Boundary terms in a cluster bound for the spinless t–V model on the two-leg ladder at n = 1/2

Spinless fermions move on an infinite one-dimensional lattice with sites A and B in each cell. Each cell's bonds, with the far end's cell offset in brackets, are of two types:
  α (legs): A–A(1), B–B(1)
  β (rungs): A–B
Each site has three bonds.

  H = Σ_bonds [−t T_ij + V q_i q_j],

with T_ij = c†_i c_j + h.c. and q_i = n_i − ½. Here t = 1 and V = 1.5. There are n = 1/2 fermions per site, or 1 per cell, and e is the ground-state energy per site.

Take the cluster A0 A1 B1 A2 B2 A3, with sites numbered 1 to 6 in that order. Sites are named by position, so B1 is site B of cell 1. Which equalities between the means of equivalent operators raise its lower bound on e most, starting from equal weights?

Bounds are rounded outwards (lower ones down, upper ones up). Gaps and percentages come from the printed numbers.

Averaging a ground state over the lattice's symmetries keeps its energy and gives equivalent terms equal means. All sites are equivalent. So if a cluster operator h has the same total coefficient, for each type of term, as one cell of H, then 2e = ⟨h⟩, which is at least the lowest level λ of h over all sectors of particle number. Particle–hole symmetry makes a chemical potential unnecessary. A cluster's means refer to the lowest state of h, or to a mixture if there are several. The cluster has the bonds α 12 24 35 46, β 23 45. Equal weights give
  h = −0.5(T_12 + T_23 + T_24 + T_35 + T_45 + T_46) + 0.75(q_1 q_2 + q_2 q_3 + q_2 q_4 + q_3 q_5 + q_4 q_5 + q_4 q_6),
and e ≥ −1.1809. The largest sector has 20 states. Some of the means that should agree are (uncertified)
  T_12 0.866, T_24 0.247, T_35 0.819;
  q_1 q_2 −0.217, q_2 q_4 −0.067, q_3 q_5 −0.202.

Upper bounds come from trial states. Uncorrelated sites, filled at random, have energy 0. A Hartree–Fock state in a doubled cell (densities that differ by up to 0.68 on equivalent sites) gives e ≤ −0.9277. Matrix-product states of bond dimension 16 and 40 give e ≤ −0.9354 and −0.9355. A gap is the distance from a lower bound to −0.9355, relative to the energy 0.9355 gained over the uncorrelated sites.

If operators F and G are equivalent in the lattice, a multiple of F − G may be added to h, and the best one forces ⟨F⟩ = ⟨G⟩. Below, operators are averaged over the permutations generated by (1 6)(2 4)(3 5). For the five types of operator whose means disagree most, among simple ones on up to three orbitals, imposing just the most violated relation gives
  T_12 − T_24, with mean 0.619: e ≥ −1.1023;
  q_2 q_4 − q_1 q_2, with mean 0.150: e ≥ −1.1008;
  q_2 T_34 − q_2 T_13, with mean 0.093: e ≥ −1.1529;
  q_1 T_25 − q_3 T_56, with mean 0.013: e ≥ −1.1775;
  q_1 q_3 − q_2 q_5, with mean 0.009: e ≥ −1.1789.
Each step below makes such trials and keeps the best, reoptimizing all coefficients. An arrow is a translation, and ~ another symmetry.
step | F | G | their sites | ⟨F⟩, ⟨G⟩ before | both after | lower bound | its rise as a share of the starting gap
1 | q_2 q_4 | q_1 q_2 | A1 A2 → A0 A1 | −0.067, −0.217 | −0.160 | −1.1008 | 33%
2 | T_35 | T_24 | B1 B2 ~ A1 A2 | 0.853, 0.637 | 0.628 | −1.0803 | 8.4%
3 | q_1 q_3 | q_2 q_5 | A0 B1 → A1 B2 | 0.110, 0.073 | 0.075 | −1.0734 | 2.8%
4 | q_3 T_25 | q_2 T_13 | B1 A1 B2 ~ A1 A0 B1 | −0.070, −0.077 | −0.074 | −1.0732 | 0.1%
5 | q_1 q_2 | q_3 q_5 | A0 A1 ~ B1 B2 | −0.150, −0.154 | −0.151 | −1.0732 | 0%

Steps 3 and 4 bring in operators that h did not contain. Rounded to three decimals, the final certificate adds to h
  1.216(q_2 q_4 − q_1 q_2) + 0.382(T_35 − T_24) + 0.644(q_1 q_3 − q_2 q_5) + 0.078(q_3 T_25 − q_2 T_13) + 0.037(q_1 q_2 − q_3 q_5).
With 0, 1, 2, … fermions the lowest levels are about 1.12, −1.31, −2.09, −2.146, −2.09, −1.31, 1.12. The proved minimum gives e ≥ −2.1464/2 = −1.0732.

Optimizing the weights of H's terms imposes 4 relations and gives −1.0767. Whole families add to that:
family | more relations | lower bound | share of that gap closed
+ q_i q_j | 1 | −1.0732 | 2.5%
+ q_k T_ij | 4 | −1.0732 | 2.5%
+ the families on up to two orbitals together | 1 | −1.0732 | 2.5%
+ the families on up to three orbitals together | 5 | −1.0732 | 2.5%
The single families' largest mismatches at the optimized weights are q_1 q_3 0.086 against q_2 q_5 0.067; q_2 T_56 0.007 against q_1 T_34 −0.032.
The last row took <0.1 s from a warm start, and the five chosen relations reach 100% of its gain over their starting point.

The gap 0.1377 of the best bound splits among the terms of H by the difference of their uncertified means:
term | coefficient per site | mean in the bound | in the best trial state | part of the gap
T_ij on α bonds | −1 | 0.615 | 0.447 | 0.168
q_i q_j on α bonds | 1.5 | −0.151 | −0.155 | −0.006
T_ij on β bonds | −0.5 | 0.316 | 0.311 | 0.003
q_i q_j on β bonds | 0.75 | −0.099 | −0.135 | −0.027

Result: −1.0732 ≤ e ≤ −0.9355, a gap of 15%. The lower bound comes from step 5, as worked above.